Bottom of the lowest band, from local energies, in a rectangular lattice with plane group p2mg

A particle in the infinite continuum has H = −∇² + V, where

V = 0.1 C₁ − 0.1 C₂
C₁ = cos y
C₂ = sin x sin y

The coordinates are the phases bᵢ·r of the cell's reciprocal basis, so ∇² = ∂x² + 0.5∂y², with energies in units of ħ²b₁²/2m. Reciprocal vectors G = (h, j) have integer entries, and |G|² = h² + 0.5j². Bound the least energy E₀, which is measured from V's mean.

Bounds are rounded outwards (lower ones down, upper ones up). Percentages come from the printed numbers.

Term by term V ≥ −(0.1×1 + 0.1×1) = −0.2, and subdividing the cell proves V ≥ v = −0.142. To improve on E₀ ≥ −0.142, write H = (∇ + ∇S)†·(∇ + ∇S) + ε, with S real and periodic. Here ε = V + ∇²S − |∇S|² is the local energy of exp(−S). The first term is nonnegative and annihilates exp(−S), so min ε ≤ E₀ ≤ max ε (Barta).

Build S from C₁ and C₂. Each symmetrized wave C below has −∇²C = tC, so its coefficient in ∇Cᵢ·∇Cⱼ is that in CᵢCⱼ times (tᵢ + tⱼ − t)/2.

wave | t | size at most
C₁ | 0.5 | 1
C₂ | 1.5 | 1
C₃ = cos 2y | 2 | 1
C₄ = sin x sin 2y | 3 | 1
C₅ = cos 2x | 4 | 1
C₆ = cos 2x cos 2y | 6 | 1

C₁² = 1/2 + (1/2) C₃, so |∇C₁|² = 1/4 − (1/4) C₃
C₁C₂ = (1/2) C₄, so ∇C₁·∇C₂ = −(1/4) C₄
C₂² = 1/4 − (1/4) C₃ − (1/4) C₅ + (1/4) C₆, so |∇C₂|² = 3/8 − (1/8) C₃ + (1/8) C₅ − (3/8) C₆

For S = s₁C₁ + s₂C₂, ε has mean −0.25 s₁² − 0.375 s₂², and its terms include C₁ times 0.1 − 0.5 s₁ and C₂ times −0.1 − 1.5 s₂.

The coefficients 0.2 and −1/15 would make ∇²S cancel V. Tuned for a term-by-term estimate, S = 0.2 C₁ − 0.067 C₂ gives
ε = −0.011683375 + 0.0005 C₂ + 0.010561125 C₃ − 0.0067 C₄ − 0.000561125 C₅ + 0.001683375 C₆.
The waves add up to at most 0.02001 in size, so E₀ ≥ −0.0317.

Tuned for the true minimum, S = 0.17 C₁ − 0.064 C₂ gives
ε = −0.008761 + 0.015 C₁ − 0.004 C₂ + 0.007737 C₃ − 0.00544 C₄ − 0.000512 C₅ + 0.001536 C₆.
Subdivision proves −0.0216 ≤ ε ≤ 0.016 everywhere.

Since min ε is concave in S, it can be maximized numerically, and then proved by subdivision. The listed waves join S in order of their terms' sizes in the last ε above. The shortfall is measured from the upper end of −0.01146112 ≤ E₀ ≤ −0.01146111, which Ritz's method and a Schur complement give in 498 fully symmetric functions (the ground state is positive, so it has that symmetry).

waves in S | rounded coefficients of C₁, C₂ | E₀ ≥ | relative shortfall | time
C₁ and C₂ | 0.17, −0.064 | −0.0215 | 88% | 37 ms
+ C₃, C₄ | 0.20, −0.066 | −0.0140 | 22% | 46 ms
+ C₅, C₆ | 0.20, −0.066 | −0.0125 | 9.1% | 36 ms
+ 6 more from the previous row's ε | 0.20, −0.067 | −0.01157 | 0.95% | 57 ms
+ 12 more from the previous row's ε | 0.20, −0.067 | −0.01146192 | 0.0071% | 91 ms

Add one wave to C₁ and C₂ and optimize again. C₃ with a rounded coefficient of 0.0034 gives E₀ ≥ −0.0171 (removing 44% of the shortfall), C₅ with −0.00021 gives −0.0208 (7.0%) and C₆ with 0.00019 gives −0.0206 (9.0%). C₄ removes little or nothing.

Second-order perturbation theory gives −0.1²×(1/2)/0.5 − 0.1²×(1/4)/1.5 ≈ −0.01167, which is provably too low, by about 1.8% of |E₀|.